A static Holstein distortion of the spinless t–V model on a chain with four-rings and eight sites per cell at n = 3/8

Spinless fermions move on an infinite one-dimensional lattice with sites A, B, C, D, E, F, G and L in each cell. Each cell's bonds, with the far end's cell offset in brackets, are of five types:
  α: A–B, E–F
  β: A–D, E–L
  γ: A–E, E–A(1)
  δ: B–L, F–D(1)
  ζ: C–D, G–L
Coordination numbers are 4 for A and E, 2 for B and F, 1 for C and G, and 3 for D and L.

  H = Σ_bonds [−t T_ij + V n_i n_j],

with T_ij = c†_i c_j + h.c. and n_i = c†_i c_i. Here t = 1 and V = 0.5. There are n = 3/8 fermions per site, or 3 per cell, and e is the ground-state energy per site. A static distortion adds u n_i to H on A, and subtracts it on E, at an elastic cost Ku² per site, with |u| ≤ 4. For which K does the minimum of Φ = e(u) + Ku² provably lie at u ≠ 0, and where?

Bounds on e, Φ and |u| are rounded outwards (lower ones down, upper ones up), and the limits on K down. Gaps come from the printed numbers.

Lower bounds come from Anderson's argument. In a symmetry-averaged state equivalent terms have equal means, so one cell of H − μ Σ n_i has the same mean as any cluster operator h with the same total coefficient for each type of term. That mean is at least the lowest level of h over all particle numbers, or the sum of these if several clusters share h. The equivalent sites are A ~ E, B ~ F, C ~ G and D ~ L. At u ≠ 0 only the symmetries that keep the distortion count, so some types split. The coefficients are optimized on the sites A0 B0 E0 F0 G0 L0 (I) and E0 F0 A1 B1 C1 D1 (II), and then on A0 B0 E0 F0 G0 L0 A1 B1 C1 D1 E1 G1 L1, there with T_ij and n_i n_j allowed on further pairs, in 5 s a point. Sites are named by position, so B1 is site B of cell 1. Upper bounds are from matrix-product states of bond dimension up to 56. The gap between the two is given relative to the energy 0.6432 that the undistorted trial state gains over uncorrelated sites, filled at random. At u = 0 these have energy 0.0879.

At u = 0, with sites numbered from 1 as listed, the coefficients on six sites, at μ = −0.25, round to
  h on I = −0.81 T_12 − 0.21 T_34 − 1.02 T_36 − 1.02 T_13 − 1.02 T_26 − 1.02 T_56 + 0.28 n_1 n_2 + 0.23 n_3 n_4 + 0.51 n_3 n_6 + 0.51 n_1 n_3 + 0.5 n_2 n_6 + 0.52 n_5 n_6 + 0.34 n_1 − 0.09 n_3 + 0.34 n_2 − 0.08 n_4 + 0.25 n_5 + 0.25 n_6.
  h on II = −0.78 T_12 − 0.2 T_34 − 0.98 T_36 − 0.98 T_13 − 0.98 T_26 − 0.98 T_56 + 0.27 n_1 n_2 + 0.22 n_3 n_4 + 0.49 n_3 n_6 + 0.49 n_1 n_3 + 0.5 n_2 n_6 + 0.48 n_5 n_6 + 0.33 n_1 − 0.08 n_3 + 0.32 n_2 − 0.08 n_4 + 0.25 n_5 + 0.25 n_6.
With 0, 1, 2, … fermions the lowest levels are about 0.00, −1.91, −2.188, −2.185, −1.53, 0.09, 3.56 on I; 0.00, −1.83, −2.091, −2.091, −1.46, 0.10, 3.44 on II. The proved minima give e ≥ [−2.1878 − 2.0911 − 0.25 × 3]/8 ≥ −0.6287. A separate certificate, not shown, has less rounded coefficients, and its own minima over all particle numbers give −0.6286.

At u = 2, the coefficients on six sites, at μ = −0.16, round to
  h on I = −0.74 T_12 − T_13 − T_26 − 0.37 T_34 − T_36 − T_56 + 0.19 n_1 n_2 + 0.5 n_1 n_3 + 0.5 n_2 n_6 + 0.19 n_3 n_4 + 0.5 n_3 n_6 + 0.5 n_5 n_6 + 0.61 n_1 − 1.46 n_3 + 0.18 n_2 − 0.21 n_4 + 0.16 n_5 + 0.16 n_6.
  h on II = −0.26 T_34 − T_36 − T_56 − 0.63 T_12 − T_13 − T_26 + 0.31 n_3 n_4 + 0.5 n_3 n_6 + 0.5 n_5 n_6 + 0.31 n_1 n_2 + 0.5 n_1 n_3 + 0.5 n_2 n_6 + 1.55 n_3 − 0.38 n_1 − 0.02 n_4 + 0.16 n_5 + 0.16 n_6 + 0.37 n_2.
The levels are about 0.00, −2.50, −3.130, −3.131, −2.90, −1.30, 1.82 on I; 0.00, −1.68, −2.209, −2.213, −1.37, 0.55, 4.46 on II. The proved minima give e ≥ [−3.1313 − 2.2126 − 0.16 × 3]/8 ≥ −0.7280. A separate certificate with less rounded coefficients gives −0.7275.

The table's other lower bounds, including all those on 13 sites, come from separate certificates that are not shown. Unless stated otherwise, what follows uses the better lower bound in each row.
u | lower bound, 6 sites | lower bound, 13 sites | upper bound | gap
0 | −0.6286 | −0.5604 | −0.5553 | 0.79%
0.25 | −0.6306 | −0.5657 | – | –
0.5 | −0.6364 | −0.5733 | −0.5684 | 0.76%
1 | −0.6577 | −0.6000 | −0.5969 | 0.48%
1.5 | −0.6891 | −0.6371 | −0.6349 | 0.34%
2 | −0.7275 | −0.6807 | −0.6791 | 0.25%
2.5 | −0.7710 | −0.7287 | −0.7275 | 0.19%
3 | −0.8181 | −0.7798 | −0.7789 | 0.14%
4 | −0.9197 | −0.8881 | – | –

The lattice distorts if some trial state has Φ below the lower bound at u = 0:
  u = 0.5: (−0.5604 + 0.5684)/0.5² proves it for K < 0.032
  u = 1: (−0.5604 + 0.5969)/1² proves it for K < 0.036
  u = 1.5: (−0.5604 + 0.6349)/1.5² proves it for K < 0.033
  u = 2: (−0.5604 + 0.6791)/2² proves it for K < 0.029
  u = 2.5: (−0.5604 + 0.7275)/2.5² proves it for K < 0.026
  u = 3: (−0.5604 + 0.7789)/3² proves it for K < 0.024
So u ≠ 0 for every K < 0.036. The bound from six sites would reach K < 0.016. If the trial energy at u = 0 were exact, the limit would be 0.052.

A symmetry reverses u, and e is concave in u since H is linear in it. So between grid points e lies above the chords of the lower bounds. At K = 0.029 the best trial state has Φ ≤ −0.6349 + 0.029 × 1.5² ≤ −0.5696.
range of u | slope of the chord | Φ is at least | verdict
0 to 0.25 | −0.0212 | −0.5639 | excluded
0.25 to 0.5 | −0.0304 | −0.5661 | excluded
0.5 to 1 | −0.0534 | −0.5712 | possible
1 to 1.5 | −0.0742 | −0.5733 | possible
1.5 to 2 | −0.0872 | −0.5719 | possible
2 to 2.5 | −0.096 | −0.5647 | excluded
2.5 to 3 | −0.1022 | −0.5475 | excluded
3 to 4 | −0.1083 | −0.5188 | excluded
Solving for the crossings, and rounding outwards, leaves 0.68 ≤ |u| ≤ 1.79.

At K = 0.02, u = 2.5 gives Φ ≤ −0.6025, which leaves 2.13 ≤ |u| ≤ 2.81. At K = 0.06, u = 0 gives Φ ≤ −0.5553, which leaves |u| ≤ 0.68. At K = 0.2, u = 0 gives Φ ≤ −0.5553, which leaves |u| ≤ 0.23.